Ground-state phase diagram of the hard-core lattice gas on the rock-salt lattice

The infinite rock-salt lattice consists of the integer points (x, y, z), of type A where x + y + z is even and B where it is odd, with metric R² = x² + y² + z². Each site has an occupation n = 0 or 1, and H = Σ V nᵢnⱼ − Σ μ nᵢ, counting each pair once, with couplings labelled by symmetry class. No two particles may form a pair of class 1.

class | R² | example | pairs per site
1 | 1 | (0,0,0) to (1,0,0), A–B | 3
2 | 2 | (0,0,0) to (1,1,0), A–A | 3

Bound the ground-state energy per site, E₀, for all real V₂, μ_A and μ_B.

With spatial averages θ = ⟨n⟩ and P = ⟨nᵢnⱼ⟩, the energy per site is E = −(1/2)μ_A θ_A − (1/2)μ_B θ_B + 3V₂P₂. An inequality that holds in every state of a small cluster can be averaged over all the cluster's symmetry images. That makes it a linear constraint on these moments in any configuration, periodic or not. Below, a, b, c, … are the values on a cluster's sites, in order, and brackets give the classes of their pairs.

On the pair a (0,0,0), b (1,1,0) [types AA; in class 2], L₁ = ⟨a(1−b)⟩ = θ_A − P₂ ≥ 0.
On the right triangle a (0,0,0), b (1,0,0), c (1,1,0) [types ABA; ab, bc excluded; ac in class 2], the integer N = a+b+c has ⟨N⟩ = 2θ_A + θ_B and ⟨N²⟩ = 2θ_A + θ_B + 2P₂, so (N−1)(N−2) ≥ 0 gives L₂ = 1 − 2θ_A − θ_B + P₂ ≥ 0.
On the tetrahedron a (0,0,0), b (1,0,0), c (1,1,0), d (1,0,1) [types ABAA; ab, bc, bd excluded; ac, ad, cd in 2], N = a+b+c+d has ⟨N⟩ = 3θ_A + θ_B and ⟨N²⟩ = 3θ_A + θ_B + 6P₂, so (N−1)(N−2) ≥ 0 gives L₃ = 1 − 3θ_A − θ_B + 3P₂ ≥ 0.
On the regular tetrahedron a (0,0,0), b (1,1,0), c (1,0,1), d (0,1,1) [types AAAA; all pairs in class 2], N = a+b+c+d has ⟨N⟩ = 4θ_A and ⟨N²⟩ = 4θ_A + 12P₂, so (N−1)(N−2) ≥ 0 gives L₄ = 1 − 4θ_A + 6P₂ ≥ 0.
On a (0,0,0), b (1,0,0), c (0,1,0), d (1,1,0), e (0,0,1), f (1,0,1), g (0,1,1) [types ABBABAA], add these lines, whose means follow the arrows:
  −2(a + d + f + g) → −8θ_A
  −(b + c + e) → −3θ_B
  ad + af + ag + df + dg + fg → 6P₂
Over 26 allowed states the least sum is −3, so L₅ = 3 − 8θ_A − 3θ_B + 6P₂ ≥ 0.

These, with the obvious θ_B ≥ 0 and P₂ ≥ 0, enclose a polytope with 7 vertices. As E is linear, its least value at a vertex bounds E₀ from below.

vertex | k with Lₖ = 0 | θ_A | θ_B | P₂ | E
I | 1, 2 | 1 | 0 | 1 | (6V₂ − μ_A)/2
II | 1, 2, 3, 5 | 0 | 1 | 0 | −μ_B/2
III | 1 | 0 | 0 | 0 | 0
IV | 3, 4, 5 | 1/2 | 0 | 1/6 | (2V₂ − μ_A)/4
V | 2, 5 | 3/4 | 0 | 1/2 | (12V₂ − 3μ_A)/8
VI | 3, 4 | 1/4 | 1/4 | 0 | (−μ_A − μ_B)/8
VII | 4 | 1/4 | 0 | 0 | −μ_A/8

Periodic structures realize these:
I: particles on type A and vacancies on type B.
II: vacancies on type A and particles on type B.
III: the empty lattice.
IV: particles only at (0,0,0), with periods (1,0,1), (1,0,−1), (0,2,0) (4-site cell, space group P4/mmm).
V: particles only at (0,0,0), (1,1,0), (1,0,1), with periods (2,0,0), (0,2,0), (0,0,2) (8-site cell, space group Pm-3m).
VI: particles only at (0,0,0), (1,1,1), with periods (2,0,0), (0,2,0), (0,0,2) (8-site cell, space group Pm-3m).
VII: particles only at (0,0,0), with periods (2,0,0), (0,2,0), (0,0,2) (8-site cell, space group Pm-3m).

As all 7 are realized, the bound is always exact. A realized vertex is a ground state wherever no adjacent vertex (in brackets) is lower:
I: μ_A ≥ 6V₂ + μ_B (II), μ_A ≥ 6V₂ (III), μ_A ≥ 12V₂ (V).
II: 6V₂ + μ_B ≥ μ_A (I), μ_B ≥ 0 (III), 2V₂ + 2μ_B ≥ μ_A (IV), 12V₂ + 4μ_B ≥ 3μ_A (V), 3μ_B ≥ μ_A (VI).
III: 6V₂ ≥ μ_A (I), μ_B ≤ 0 (II), μ_A ≤ 0 (VII).
IV: μ_A ≥ 2V₂ + 2μ_B (II), 8V₂ ≥ μ_A (V), μ_A ≥ 4V₂ + μ_B (VI), μ_A ≥ 4V₂ (VII).
V: 12V₂ ≥ μ_A (I), 3μ_A ≥ 12V₂ + 4μ_B (II), μ_A ≥ 8V₂ (IV).
VI: μ_A ≥ 3μ_B (II), 4V₂ + μ_B ≥ μ_A (IV), μ_B ≥ 0 (VII).
VII: μ_A ≥ 0 (III), 4V₂ ≥ μ_A (IV), μ_B ≤ 0 (VI).

The last table starts from the box in which each moment has its own range, and admits the Lₖ by cluster size. It counts the region's vertices and those that a structure realizes. The searches whose results were kept took 0.09 s, with candidate clusters and inequalities already listed.

inequalities | vertices | realized | relative volume
none | 8 | 3 | 14.0
up to 2 sites | 6 | 3 | 7.02
up to 3 sites | 4 | 3 | 1.17
up to 4 sites | 7 | 6 | 1.03
up to 7 sites | 7 | 7 | 1.00